A particle in a floor plan of twelve rectangles

· A B · · ·
· C D · · ·
· E F G · ·
H I · J K L

The columns are 2, 1, 1, 3, 1 and 2 wide, and the rows, from the top, 2, 1, 2 and 1 high. Bound the lowest eigenvalue λ of the continuum −∇² in the lettered region, with ψ = 0 on its walls. Is the five-point finite-difference eigenvalue a bound here?

Bounds are rounded outwards (lower ones down, upper ones up). Gaps and percentages come from the printed bounds.

Enlarging the region lowers λ, so the enclosing 10×6 box gives λ ≥ π²(1/100 + 1/36) ≥ 0.3728. Rounding it into a disc of the same area 25 also lowers it (Faber–Krahn), so λ ≥ 2.4048²π/25 ≥ 0.7267. Along a wall-to-wall chord of length ℓ, the kinetic energy is at least π²/ℓ² per unit probability. Summed over the axis-parallel chords through a point, 1/ℓ² is 1/36 + 1/25 = 61/900 in E; 1/25 + 1/25 = 2/25 in F; 1/36 + 1/9 = 5/36 in I and J; 1/25 + 1/9 = 34/225 in G; 1/36 + 1/4 = 5/18 in A and C; 1/25 + 1/4 = 29/100 in B and D; and no less in H, K and L. So λ ≥ 61π²/900 ≥ 0.6689.

The inscribed 3×3 rectangle GJ gives λ ≤ 2π²/9 ≤ 2.194. A better trial state mixes the normalized ground states of three rectangles, each extended by zero: u₁ on GJ (3×3, level 2.194), u₂ on ABCDEF (2×5, level 2.863) and u₃ on EFG (5×2, level 2.863). Where they overlap, (∫uᵢuⱼ, ∫∇uᵢ·∇uⱼ) is (0.593, 0.886) for u₁u₃; (0.207, 0.165) for u₂u₃. These are rounded to the safe side, and ψ = 10u₁ + u₂ + 4u₃ has ∫ψ² ≥ 166.096 and ∫|∇ψ|² ≤ 340.271, so λ ≤ 2.049.

Hersch's method gives each shared edge its own number p, and adds p∫ψ² over that edge to the energy on one side and −p∫ψ² on the other, which changes nothing in total. Each rectangle then separates into intervals with these Robin coefficients at their ends (∞ at walls), and λ is at least the lowest rectangle's level. The table gives each interval's two coefficients and its ground state, with rounded constants and coordinates measured within the rectangle, and adds up the exact levels, each rounded down.

rectangle | x ends: ground state | y ends: ground state | level ≥
A | (∞, 0.1): sin(1.63x) | (−1, ∞): sinh(0.958(2−y)) | 2.663 − 0.917 = 1.746
B | (−0.1, ∞): sin(1.50(1−x)) | (−0.9, ∞): sinh(0.839(2−y)) | 2.263 − 0.705 = 1.558
C | (∞, −0.5): sin(1.17x) | (−0.3, 1): sin(0.568(1−y) + 0.52) | 1.358 + 0.322 = 1.680
D | (0.5, ∞): sin(1.84(1−x)) | (−1.3, 0.9): cosh(1.34(1−y) + 0.82) | 3.373 − 1.784 = 1.589
E | (∞, −0.6): sin(1.05x) | (2.1, 0.3): sin(0.788y + 0.36) | 1.108 + 0.620 = 1.728
F | (0.6, −0.2): cos(0.497x − 0.88) | (∞, 1.3): sin(1.20y) | 0.246 + 1.436 = 1.682
G | (0.2, ∞): sin(0.627(3−x)) | (0.7, ∞): sin(1.07(2−y)) | 0.392 + 1.153 = 1.545
H | (∞, −2.8): sinh(2.80x) | (∞, ∞): sin(πy) | −7.840 + 9.869 = 2.029
I | (2.8, ∞): sin(2.43(1−x)) | (∞, −2.1): sinh(2.03y) | 5.892 − 4.116 = 1.776
J | (∞, 2.8): sin(0.939x) | (∞, −0.7): sin(0.921y) | 0.882 + 0.847 = 1.729
K | (−2.8, 2.8): exp(−2.8x) | (∞, ∞): sin(πy) | −7.840 + 9.869 = 2.029
L | (−2.8, ∞): sinh(2.80(2−x)) | (∞, ∞): sin(πy) | −7.840 + 9.869 = 2.029

Hence λ ≥ 1.545, set by G. Subdividing tightens this. Each row below uses the optimal p on its grid for the lower bound, and Rayleigh–Ritz with piecewise biquadratic functions for the upper one. Graded parts grow as 1:3:5:… from both ends.

parts per side | numbers p | functions | lower | upper | gap/upper | time
1 | 13 | 27 | 1.611 | 1.875 | 14% | 7 ms
2 equal | 74 | 149 | 1.711 | 1.845 | 7.3% | 20 ms
4 equal | 340 | 681 | 1.769 | 1.832 | 3.4% | 40 ms
8 equal | 1448 | 2897 | 1.798 | 1.827 | 1.6% | 0.1 s
8 graded | 1448 | 2897 | 1.810 | 1.824 | 0.77% | 0.1 s
16 graded | 5968 | 11937 | 1.8195 | 1.8235 | 0.22% | 0.8 s

The certificate's 1.545 closes 75% of the gap between Faber–Krahn's 0.7267 and the upper bound 1.8235.

On a box, the five-point Laplacian always underestimates λ. On this region it gives, in floating point:

spacing | inner points | eigenvalue | verdict
1/2 | 67 | 1.8511 | too high
1/3 | 175 | 1.8470 | too high
1/4 | 333 | 1.8422 | too high
1/6 | 799 | 1.8360 | too high
1/8 | 1465 | 1.8326 | too high
1/12 | 3397 | 1.8291 | too high
1/16 | 6129 | 1.8274 | too high
1/24 | 13993 | 1.8258 | too high

So it is not a lower bound here.